Proving Temple's hypothesis for ¹A₁, ³A₁ and ³E in two electrons on charges 3/2, 1/2, 1/2, 1/2 and 1/2 (trigonal bipyramid, R = 2.5 bohr)

Two electrons move in the continuum around fixed point charges: X(1) and X(2) are the poles of a trigonal bipyramid with every edge R, and X(3), X(4) and X(5) go round its equator, where R = 2.5. In atomic units Ĥ = h₁ + h₂ + 1/r₁₂, with h = −∇²/2 − (3/2)/r_X(1) − (1/2)/r_X(2) − (1/2)/r_X(3) − (1/2)/r_X(4) − (1/2)/r_X(5). Energies omit the Coulomb energy among the centres, 6·(1/4)/2.5 + 3·(3/4)/2.5 + (3/4)/4.082 ≈ 1.684. The point group is C3v, with X(1) at (0, 0, 1.46), X(2) at (0, 0, −2.62) and X(3) at (1.44, 0, −0.58) and the others placed by symmetry. In each of the sectors ¹A₁ (totally symmetric), ³A₁ and ³E (transforming like x), the levels are E₀ ≤ E₁ ≤ …, with each multiplet counted once. How much repulsion must a bound on E₁ keep for Temple's inequality to bound E₀?

Bounds are rounded outwards (lower ones and ρ down, upper ones up). Gaps and widths come from the printed numbers, and the gaps are rounded up.

For a normalized ψ of K symmetrized correlated Gaussians, λ = ⟨Ĥ⟩ is an upper bound and r = (Ĥ − λ)ψ is the residual. If λ < ρ ≤ E₁, then (Ĥ − E₀)(Ĥ − ρ) ≥ 0, which gives Temple's E₀ ≥ λ − ‖r‖²/(ρ − λ). Even with half its kinetic energy, h is certified to stay above −3.3. So with T the electrons' kinetic energy and any s > 0, Ĥ + c ≥ (T + s)/2 for c = 6.6 + s/2. Dividing the product by Ĥ + c discounts the residual's short wavelengths, and gives the weighted bound E₀ ≥ λ − μ(ρ + c)/(ρ − λ) for a certified μ ≥ 2⟨r|(T + s)⁻¹|r⟩. Both norms are rounded up far enough to cover the rounding of λ.

The states of h below −0.292 are counted by the eigenvalues above 1 of its Birman–Schwinger kernel. Expanding that in 1425 Sturmians, with a bound on the rest, shows that eigenvalue number 30 is at most 0.97, so there are only 29: 10×a₁ + 9×e + a₂. Gaussian orbitals |i⟩ approximate those, and 4×a₁ + 2×e more, marked °, allow for correlation. Bounds on their residuals prove h ≥ Σ eᵢ|i⟩⟨i| − 0.292(1 − P), where P projects on all 37. These are the main ones used below, with their radius about the centre of charge, their mean inverse distance from each kind of centre (which shows where they sit) and their e:

orbital | √⟨r²⟩ | ⟨1/r_X(1)⟩ | ⟨1/r_X(2)⟩ | ⟨1/r_X(3)⟩ | e
1a₁ | 1.71 | 1.44 | 0.26 | 0.43 | −1.8733
2a₁ | 2.09 | 0.54 | 0.50 | 0.57 | −1.2677
1e | 2.48 | 0.44 | 0.32 | 0.49 | −0.9934
3a₁ | 3.18 | 0.38 | 0.64 | 0.38 | −0.7956
4a₁ | 3.7 | 0.44 | 0.23 | 0.29 | −0.7449
2e | 3.5 | 0.37 | 0.30 | 0.34 | −0.6550
3e | 3.8 | 0.29 | 0.25 | 0.32 | −0.5863
5a₁ | 4.6 | 0.30 | 0.26 | 0.27 | −0.5756
4e | 5.2 | 0.24 | 0.21 | 0.26 | −0.5063
6a₁ | 5.3 | 0.27 | 0.29 | 0.25 | −0.4267
5e | 5.3 | 0.23 | 0.24 | 0.22 | −0.3980
6e | 5.6 | 0.21 | 0.20 | 0.21 | −0.3781
10a₁ | 8.0 | 0.18 | 0.16 | 0.16 | −0.3348
11a₁° | 4.3 | 0.62 | 0.33 | 0.38 | −0.2151
14a₁° | 4.2 | 1.05 | 0.27 | 0.37 | −0.0667

Without repulsion a configuration has its bare energy, the sum of its e. A state with an electron outside P is only known to lie above −1.8733 − 0.292 = −2.1653, a ceiling on every bound from these orbitals. Bazley's projection restores part of the repulsion: by Cauchy–Schwarz, 1/r₁₂ is at least the operator that is (Q r₁₂ Q)⁻¹ on a set Q of configurations and 0 elsewhere, so that replacement lowers every level. A bound is set either by an eigenvalue of the matrix inside Q or by something left outside. Q starts from the lowest two configurations. Each later step adds the lowest one outside if that holds the bound down, and otherwise the one that gains most at that step. The first few give a certificate: with their bare energies D on a diagonal and a rounded matrix M ≥ Q r₁₂ Q, completing squares in D + M⁻¹ − x leaves as many negative ones as there are eigenvalues below x. That is done with the exact M⁻¹ and shown rounded, without terms under 0.0005, and rounding M and x can leave it a little below the table's row for the same configurations. The conclusions use each table's last row, and not these short certificates. Each table also shows how far below λ the two bounds on E₀ fall with that ρ, rounded up.

¹A₁ has 14·15/2 (a₁⊗a₁) + 11·12/2 (e⊗e) + 1·2/2 (a₂⊗a₂) = 172 configurations. With K = 128 (72 s), λ = −3.017867, ‖r‖² = 0.0375, s = 2, c = 7.6 and μ = 8.04×10⁻⁶.

added to Q | its bare energy | ρ set by | ρ | ρ − λ | Temple gap | weighted gap
nothing |  | 1a₁ 2a₁ | −3.141 | −0.123133 | no bound | no bound
(1a₁)² | −1.8733 − 1.8733 = −3.7466 | Q's matrix | −3.094 | −0.076133 | no bound | no bound
1a₁ 2a₁ | −1.8733 − 1.2677 = −3.1410 | Q's matrix | −2.703 | 0.314867 | 0.120 | 0.000126
1a₁ 5a₁ | −1.8733 − 0.5756 = −2.4489 | Q's matrix | −2.699 | 0.318867 | 0.118 | 0.000124
1a₁ 14a₁° | −1.8733 − 0.0667 = −1.9400 | Q's matrix | −2.695 | 0.322867 | 0.117 | 0.000123
2a₁ 4a₁ | −1.2677 − 0.7449 = −2.0126 | Q's matrix | −2.692 | 0.325867 | 0.116 | 0.000122
1a₁ 10a₁ | −1.8733 − 0.3348 = −2.2081 | Q's matrix | −2.690 | 0.327867 | 0.115 | 0.000121
all 172 |  | Q's matrix | −2.668 | 0.349867 | 0.108 | 0.000114

In this order it takes two configurations to lift ρ above λ. For the first three, with x = −2.7:

rows of M | rows of M⁻¹, to four decimals | diagonal of D + M⁻¹ − x
1.533  −0.410  −0.119 | 0.6845  0.1125  0.0268 | −0.3621
−0.410  2.575  −0.341 | 0.1125  0.4108  0.0343 | −0.0302
−0.119  −0.341  4.471 | 0.0268  0.0343  0.2270 | 0.4781

The quadratic form is about 0.478(v₃ + 0.056v₁ + 0.072v₂)² − 0.364(v₁ − 0.304v₂)² + 0.0010v₂². Outside Q nothing is below 1a₁ 3a₁ at −2.6689, so E₁ ≥ −2.7, against the table's −2.699.

³A₁ has 14·13/2 (a₁⊗a₁) + 11·10/2 (e⊗e) = 146 configurations. With K = 128 (69 s), λ = −2.776752, ‖r‖² = 0.0368, s = 2, c = 7.6 and μ = 9.32×10⁻⁶.

added to Q | its bare energy | ρ set by | ρ | ρ − λ | Temple gap | weighted gap
nothing |  | 1a₁ 3a₁ | −2.669 | 0.107752 | 0.342 | 0.000427
1a₁ 2a₁ | −1.8733 − 1.2677 = −3.1410 | 1a₁ 3a₁ | −2.669 | 0.107752 | 0.342 | 0.000427
1a₁ 3a₁ | −1.8733 − 0.7956 = −2.6689 | 1a₁ 4a₁ | −2.619 | 0.157752 | 0.234 | 0.000295
1a₁ 4a₁ | −1.8733 − 0.7449 = −2.6182 | 1a₁ 5a₁ | −2.449 | 0.327752 | 0.113 | 0.000147
1a₁ 5a₁ | −1.8733 − 0.5756 = −2.4489 | Q's matrix | −2.391 | 0.385752 | 0.0954 | 0.000126
1a₁ 6a₁ | −1.8733 − 0.4267 = −2.3000 | Q's matrix | −2.387 | 0.389752 | 0.0945 | 0.000125
1a₁ 11a₁° | −1.8733 − 0.2151 = −2.0884 | Q's matrix | −2.384 | 0.392752 | 0.0937 | 0.000124
all 146 |  | Q's matrix | −2.374 | 0.402752 | 0.0914 | 0.000121

Dropping the repulsion already gives ρ > λ. For the first three, with x = −2.391:

rows of M | rows of M⁻¹, to four decimals | diagonal of D + M⁻¹ − x
2.95  −0.62  −0.03 | 0.3511  0.0573  0.0048 | −0.3989
−0.62  3.81  −0.10 | 0.0573  0.2720  0.0085 | −0.0059
−0.03  −0.10  3.39 | 0.0048  0.0085  0.2953 | 0.0681

The quadratic form is about −0.399(v₁ − 0.144v₂ − 0.012v₃)² + 0.0681(v₃ + 0.135v₂)² + 0.0011v₂². Outside Q nothing is below 1a₁ 5a₁ at −2.4489, so E₁ ≥ −2.4489.

³E has 14·11 (a₁⊗e) + 11·10/2 (e⊗e) + 11·1 (e⊗a₂) = 220 configurations. With K = 128 (66 s), λ = −2.499203, ‖r‖² = 0.0449, s = 2, c = 7.6 and μ = 3.07×10⁻⁵.

added to Q | its bare energy | ρ set by | ρ | ρ − λ | Temple gap | weighted gap
nothing |  | 1a₁ 2e | −2.529 | −0.029797 | no bound | no bound
1a₁ 1e | −1.8733 − 0.9934 = −2.8667 | Q's matrix | −2.523 | −0.023797 | no bound | no bound
1a₁ 2e | −1.8733 − 0.6550 = −2.5283 | 1a₁ 3e | −2.460 | 0.039203 | 1.15 | 0.004026
1a₁ 3e | −1.8733 − 0.5863 = −2.4596 | 1a₁ 4e | −2.380 | 0.119203 | 0.377 | 0.001345
1a₁ 4e | −1.8733 − 0.5063 = −2.3796 | 1a₁ 5e | −2.272 | 0.227203 | 0.198 | 0.000720
1a₁ 5e | −1.8733 − 0.3980 = −2.2713 | 2a₁ 1e | −2.262 | 0.237203 | 0.190 | 0.000691
2a₁ 1e | −1.2677 − 0.9934 = −2.2611 | 1a₁ 6e | −2.252 | 0.247203 | 0.182 | 0.000665
all 220 |  | Q's matrix | −2.232 | 0.267203 | 0.169 | 0.000617

In this order it takes two configurations to lift ρ above λ. For the first three, with x = −2.239:

rows of M | rows of M⁻¹, to four decimals | diagonal of D + M⁻¹ − x
2.92  −0.38  −0.12 | 0.3477  0.0370  0.0097 | −0.2800
−0.38  3.55  0.08 | 0.0370  0.2858  −0.0046 | −0.0035
−0.12  0.08  4.00 | 0.0097  −0.0046  0.2504 | 0.0298

The quadratic form is about −0.280(v₁ − 0.132v₂ − 0.035v₃)² + 0.0301(v₃ − 0.110v₂)² + 0.0010v₂². Outside Q nothing is below 1a₁ 4e at −2.3796, so E₁ ≥ −2.3796.

Below, E₀ is enclosed by λ and the smallest gap. Separate Ritz calculations bound E₁ from above. The width of E₀'s enclosure is given relative to the ionization energy (the ion's ground energy, from a separate trial function, less this level's upper bound: −1.873 + 3.017 = 1.144 for ¹A₁, −1.873 + 2.776 = 0.903 for ³A₁, −1.873 + 2.499 = 0.626 for ³E).

sector | leading configurations of E₀ → E₁ (uncertified) | E₀ | width | E₁ | E₁ − E₀
¹A₁ | (1a₁)² (79%) → 1a₁ 2a₁ (66%) | [−3.017981, −3.017867] | 0.010% | [−2.668, −2.639] | [0.349, 0.379]
³A₁ | 1a₁ 2a₁ (96%) → 1a₁ 3a₁ (87%) | [−2.776873, −2.776752] | 0.013% | [−2.374, −2.365] | [0.402, 0.412]
³E | 1a₁ 1e (94%) → 1a₁ 2e (78%) | [−2.499820, −2.499203] | 0.099% | [−2.232, −2.224] | [0.267, 0.276]

The second Ritz value of ψ's Gaussians, −2.351 in ³A₁ and −2.198 in ³E, is above E₁ and would be a false ρ. The lowest triplet is ³A₁, as the same methods give ³E ≥ −2.499820 and at least −2.1653 in every other sector.